An electron in a disc with a magnetic field and a Robin wall: local-energy bounds

In effective atomic units, H = ½(−i∇ + A)² acts in the 2D continuum region r < 0.25, with ∂ψ/∂r = −0.25ψ at r = 0.25. The vector potential A_φ = 32r describes a uniform field B = 64. States go as e^(imφ). Bound E, the lowest level with m = 0, from both sides. Levels are counted within that sector.

Bounds, including intermediate ones, are rounded outwards (lower ones down, upper ones up). Gaps and shortfalls come from the printed numbers.

Here ½(m/r + A_φ)² = 512r². Since 512r² ≥ 0, and the lowest level without it is at least 0.9845, E ≥ 0.9845.

Put r = 0.25x and write the radial function as f(x). On 0 < x < 1,
  Hf = [−8x f″ − 8f′ + 32x³ f]/x.
The boundary condition is f′(1) = −(1/16)f(1). If f > 0 inside, E lies between the extremes of the local energy e = Hf/f (Barta). For e to stay finite, f needs f′(0) = 0.

For f = a₀ + a₁x + a₂x² that means a₁ = 0 and a₀ + 17a₁ + 33a₂ = 0, so f = 33 − x². Then e = (32 + 1056x² − 32x⁴)/(33 − x²), which is least at x = 0 and greatest at x = 1, so 32/33 ≤ E ≤ 33.

Degree 4 allows:
  f = 21 − 11x² + 3x³ + 3x⁴,
  f′ = −22x + 9x² + 12x³,
  f″ = −22 + 18x + 36x²,
  x·Hf = 352x − 216x² + 288x³ − 352x⁵ + 96x⁶ + 96x⁷,
  e = (352 − 216x + 288x² − 352x⁴ + 96x⁵ + 96x⁶)/(21 − 11x² + 3x³ + 3x⁴).
Expand both polynomials in x^j(1 − x)^(6 − j):
j | numerator | denominator | ratio
0 | 352 | 21 | 16.76
1 | 1896 | 126 | 15.05
2 | 4488 | 304 | 14.76
3 | 6032 | 379 | 15.92
4 | 4496 | 261 | 17.23
5 | 1576 | 97 | 16.25
6 | 264 | 16 | 16.50
The denominators are positive, so f has no other zero and e is a weighted mean of the ratios. Rows 2 and 4 prove 14.76 ≤ E ≤ 17.23. Subdivision sharpens that to 15.43 ≤ E ≤ 16.77, with e least near x = 0.28.

Degree 7 does better:
  f = 551 − 278x² + 2x³ + 164x⁴ + 22x⁵ − 73x⁶ + 28x⁷,
  f′ = −556x + 6x² + 656x³ + 110x⁴ − 438x⁵ + 196x⁶,
  f″ = −556 + 12x + 1968x² + 440x³ − 2190x⁴ + 1176x⁵,
  x·Hf = 8896x − 144x² − 3360x³ − 4400x⁴ + 12128x⁵ − 10912x⁶ + 5248x⁷ + 704x⁸ − 2336x⁹ + 896x¹⁰,
  e = (8896 − 144x − 3360x² − 4400x³ + 12128x⁴ − 10912x⁵ + 5248x⁶ + 704x⁷ − 2336x⁸ + 896x⁹)/(551 − 278x² + 2x³ + 164x⁴ + 22x⁵ − 73x⁶ + 28x⁷).
Expand both polynomials in x^j(1 − x)^(9 − j):
j | numerator | denominator | ratio
0 | 8896 | 551 | 16.1452
1 | 79920 | 4959 | 16.1162
2 | 315744 | 19558 | 16.1440
3 | 715312 | 44340 | 16.1324
4 | 1028000 | 63764 | 16.1219
5 | 976944 | 60568 | 16.1297
6 | 616480 | 38249 | 16.1175
7 | 251920 | 15609 | 16.1394
8 | 60800 | 3770 | 16.1273
9 | 6720 | 416 | 16.1538
Rows 1 and 9, rounded outwards, prove 16.1161 ≤ E ≤ 16.1539. Subdivision sharpens that to 16.1273 ≤ E ≤ 16.1539, with e least near x = 0.57.

The next level in the sector is Δ ≈ 114 higher. Polynomials fitted to flatten e about a numerical solution's energy, checked exactly, give:
degree | lower | upper | gap/Δ | seconds
4 | 15.6 | 16.7 | 0.0096 | 0.008
6 | 16.090 | 16.180 | 7.9e-4 | 0.01
8 | 16.13269 | 16.13311 | 3.7e-6 | 0.01
10 | 16.132887 | 16.132918 | 2.7e-7 | 0.02

At E ≈ 16.13 the eigenfunction's series begins 1 − 0.504x² + 0.314x⁴, and f/551 begins 1 − 0.505x² + 0.00363x³ + 0.298x⁴ + 0.0399x⁵. The printed f of degree 7 has ⟨r⟩ ≈ 0.1564, against 0.1564 for the eigenfunction (both uncertified). Its bounds are 2.3e-4 Δ apart, while its mean energy is only 1.3e-9 Δ above E (from unrounded values). The comparison bound falls short of the best upper bound by 0.13 Δ (potential's minimum).

The sector's lowest level of H + gr² is concave in g, with slope ⟨r²⟩. Local-energy bounds put it above 16.41478 at g = 10, above 15.85047 at g = −10 and below 16.13291 at g = 0. The two chords give 0.028187 ≤ ⟨r²⟩ ≤ 0.028244.